Boundary terms in a cluster bound for the extended Hubbard model on a two-dimensional net with pentagons, 8-rings and five sites per cell at n = 1

Spin-½ electrons move on an infinite two-dimensional lattice with sites A, B, C, D and E in each cell. Each cell's bonds, with the far end's cell offset in brackets, are of four types:
  α: A–B, B–A(1,0)
  β: B–C, C–B(1,1)
  γ: C–D, E–C(1,1)
  δ: D–E
Coordination numbers are 2 for A, D and E, and 4 for B and C.

  H = Σ_bonds [−t T_ij + V q_i q_j] + Σ_sites (U/2) q_i²,

with T_ij = Σ_σ (c†_iσ c_jσ + h.c.) and q_i = n_i − 1. Here t = 1, V = 1.5 and U = 5. There is n = 1 electron per site, and e is the ground-state energy per site.

Take the cluster C00 D00 E00 A11 B11, with sites numbered 1 to 5 in that order. Sites are named by position, so B10 is site B of cell (1,0). Which equalities between the means of equivalent operators raise its lower bound on e most, starting from equal weights?

Bounds are rounded outwards (lower ones down, upper ones up). Gaps and percentages come from the printed numbers.

Averaging a ground state over the lattice's symmetries keeps its energy and gives equivalent terms equal means. The equivalent sites are D ~ E. So if a cluster operator h has the same total coefficient, for each type of term, as one cell of H − μ Σ q_i, then 5e = ⟨h⟩, which is at least the lowest level λ of h over all sectors of particle number and Sᶻ. Each bound has its own best μ, and a cluster's means refer to a mixture of the lowest states of h with the right density. The cluster has the bonds α 45, β 15, γ 12, δ 23. Equal weights give
  h = −2(T_12 + T_15 + T_45) − T_23 + 2.5(q_1² + q_2² + q_3² + q_4² + q_5²) + 3(q_1 q_2 + q_1 q_5 + q_4 q_5) + 1.5 q_2 q_3 − μ[(q_1 + q_2 + q_3 + q_4 + q_5)],
and e ≥ −1.4649 at μ ≈ 0.00. The largest sector has 100 states. Some of the means that should agree are (uncertified)
  q_2² 0.404, q_3² 0.055.

Upper bounds come from trial states. Uncorrelated sites, filled at random so as to minimize just the on-site terms, have energy 0. A Hartree–Fock state (local spins up to 0.38, a net spin of 0.03 per site) gives e ≤ −0.6302. Separate strips holding 13/14 of the bonds, in matrix-product states of bond dimension 120, give e ≤ −0.6568. A gap is the distance from a lower bound to −0.6568, relative to the energy 0.6568 gained over the uncorrelated sites.

If operators F and G are equivalent in the lattice, a multiple of F − G may be added to h, and the best one forces ⟨F⟩ = ⟨G⟩. We write S_i for the spin at i, X_ij = Σ_σ (c†_iσ c_jσ + h.c.)(n_i,−σ − ½) and Y_ij = Σ_σ (c†_iσ c_jσ + h.c.)(n_i,−σ − n_j,−σ)². For the five types of operator whose means disagree most, among simple ones on up to three orbitals, imposing just the most violated relation gives
  T_34 − T_24, with mean 0.653: e ≥ −1.4023;
  q_2² T_45 − q_3² T_45, with mean 0.630: e ≥ −1.3429;
  Y_34 − Y_24, with mean 0.420: e ≥ −1.4164;
  q_2² − q_3², with mean 0.349: e ≥ −1.3432;
  q_5² T_34 − q_5² T_24, with mean 0.345: e ≥ −1.4178.
Each step below makes such trials and keeps the best, reoptimizing all coefficients. An arrow is a translation, and ~ another symmetry.
step | F | G | their sites | ⟨F⟩, ⟨G⟩ before | both after | lower bound | its rise as a share of the starting gap
1 | q_2² T_45 | q_3² T_45 | D00 A11 B11 ~ E00 A11 B11 | 0.719, 0.089 | 0.510 | −1.3429 | 15%
2 | T_34 | T_24 | E00 A11 ~ D00 A11 | 0.000, −0.547 | −0.241 | −1.3027 | 5.0%
3 | q_3² T_25 | q_2² T_35 | E00 D00 B11 ~ D00 E00 B11 | 0.062, −0.138 | −0.005 | −1.2872 | 1.9%
4 | q_3 | q_2 | E00 ~ D00 | 0.081, −0.028 | 0.036 | −1.2818 | 0.7%
5 | q_4 T_35 | q_4 T_25 | A11 E00 B11 ~ A11 D00 B11 | 0.133, 0.061 | 0.088 | −1.2775 | 0.5%
6 | q_2 q_5 | q_3 q_5 | D00 B11 ~ E00 B11 | 0.038, −0.006 | 0.018 | −1.2754 | 0.3%
7 | S_3·S_4 | S_2·S_4 | E00 A11 ~ D00 A11 | 0.00009, −0.069 | −0.049 | −1.2728 | 0.3%
8 | X_52 | X_53 | B11 D00 ~ B11 E00 | 0.057, 0.014 | 0.034 | −1.2704 | 0.3%
9 | Y_25 | Y_35 | D00 B11 ~ E00 B11 | 0.008, −0.048 | −0.013 | −1.2690 | 0.2%

Steps 1, 2, 3, 5, 6, 7, 8 and 9 bring in operators that h did not contain. Rounded to three decimals, the final certificate, at μ = 0.601, adds to h
  1.218(q_2² T_45 − q_3² T_45) + 0.675(T_34 − T_24) + 0.33(q_3² T_25 − q_2² T_35) + 0.424(q_3 − q_2) − 0.037(q_4 T_35 − q_4 T_25) + 0.759(q_2 q_5 − q_3 q_5) + 0.582(S_3·S_4 − S_2·S_4) + 0.61(X_52 − X_53) + 0.25(Y_25 − Y_35).
With 0, 1, 2, … electrons the lowest levels are about 26.00, 13.80, 4.14, −2.59, −6.345, −6.345, −6.346, −4.53, −0.11, 8.70, 19.99. The proved minimum gives e ≥ −6.3457/5 ≥ −1.2692. A separate certificate, not shown, has less rounded coefficients, and its own minimum over all particle numbers gives −1.2690.

Optimizing the weights of H's terms imposes 2 relations and gives −1.3432. Whole families, with P_ij = c†_i↑ c†_i↓ c_j↓ c_j↑ + h.c., S_ij = ½ c†_i σ c_j + h.c. (σ being the Pauli matrices) and R_kij = c†_k↑ c†_k↓ (c_i↓ c_j↑ + c_j↓ c_i↑) + h.c., add to that:
family | more relations | lower bound | share of that gap closed
+ T_ij | 2 | −1.2848 | 8.5%
+ q_k² T_ij | 5 | −1.2907 | 7.6%
+ S_k·S_ij | 5 | −1.2953 | 7.0%
+ Y_ij | 2 | −1.2979 | 6.6%
+ S_i·S_j | 2 | −1.3150 | 4.1%
+ R_kij | 5 | −1.3159 | 4.0%
+ q_k² S_i·S_j | 5 | −1.3177 | 3.7%
+ q_k T_ij | 5 | −1.3214 | 3.2%
+ P_ij | 2 | −1.3310 | 1.8%
+ X_ij | 5 | −1.3339 | 1.4%
+ q_i q_j | 2 | −1.3393 | 0.6%
+ q_i² q_j² | 2 | −1.3428 | 0.1%
+ the families on up to two orbitals together | 22 | −1.2631 | 12%
+ the families on up to three orbitals together | 53 | −1.2597 | 12%
The first eight families' largest mismatches at the optimized weights are T_34 0.000 against T_24 −0.540; q_5² T_34 0.000 against q_5² T_24 −0.286; S_4·S_25 0.222 against S_4·S_35 0.000; Y_34 0.000 against Y_24 −0.334; S_3·S_4 0.050 against S_2·S_4 −0.111; R_435 0.000 against R_425 −0.183; q_5² S_3·S_4 0.015 against q_5² S_2·S_4 −0.042; q_4 T_25 0.141 against q_4 T_35 0.000.
The families q_i q_j², q_k q_i q_j and q_k S_i·S_j, with eleven relations in all, gain next to nothing alone and have no row. The last row took 1 s from a warm start, and the nine chosen relations reach 95% of its gain over their starting point.

The gap 0.6029 of the best bound splits among the terms of H by the difference of their uncertified means:
term | coefficient per site | mean in the bound | in the best trial state | part of the gap
q_i² on A | 0.5 | 0.390 | 0.194 | −0.098
q_i² on B | 0.5 | 0.414 | 0.256 | −0.079
q_i² on C | 0.5 | 0.315 | 0.276 | −0.020
q_i² on D and E | 1 | 0.296 | 0.194 | −0.102
T_ij on α bonds | −0.4 | 1.822 | 0.818 | 0.402
q_i q_j on α bonds | 0.6 | −0.355 | −0.087 | 0.161
T_ij on β bonds | −0.4 | 0.493 | 0.461 | 0.013
q_i q_j on β bonds | 0.6 | −0.078 | −0.043 | 0.021
T_ij on γ bonds | −0.4 | 1.598 | 0.964 | 0.254
q_i q_j on γ bonds | 0.6 | −0.235 | −0.099 | 0.082
T_ij on δ bonds | −0.2 | 0.640 | 0.785 | −0.029
q_i q_j on δ bonds | 0.3 | −0.071 | −0.076 | −0.002

Result: −1.2597 ≤ e ≤ −0.6568, a gap of 92%. The lower bound comes from adding the families on up to three orbitals together, by a separate certificate that is not shown. The best mean-field energy found, −0.6302, is too high by 0.0266 to 0.6295.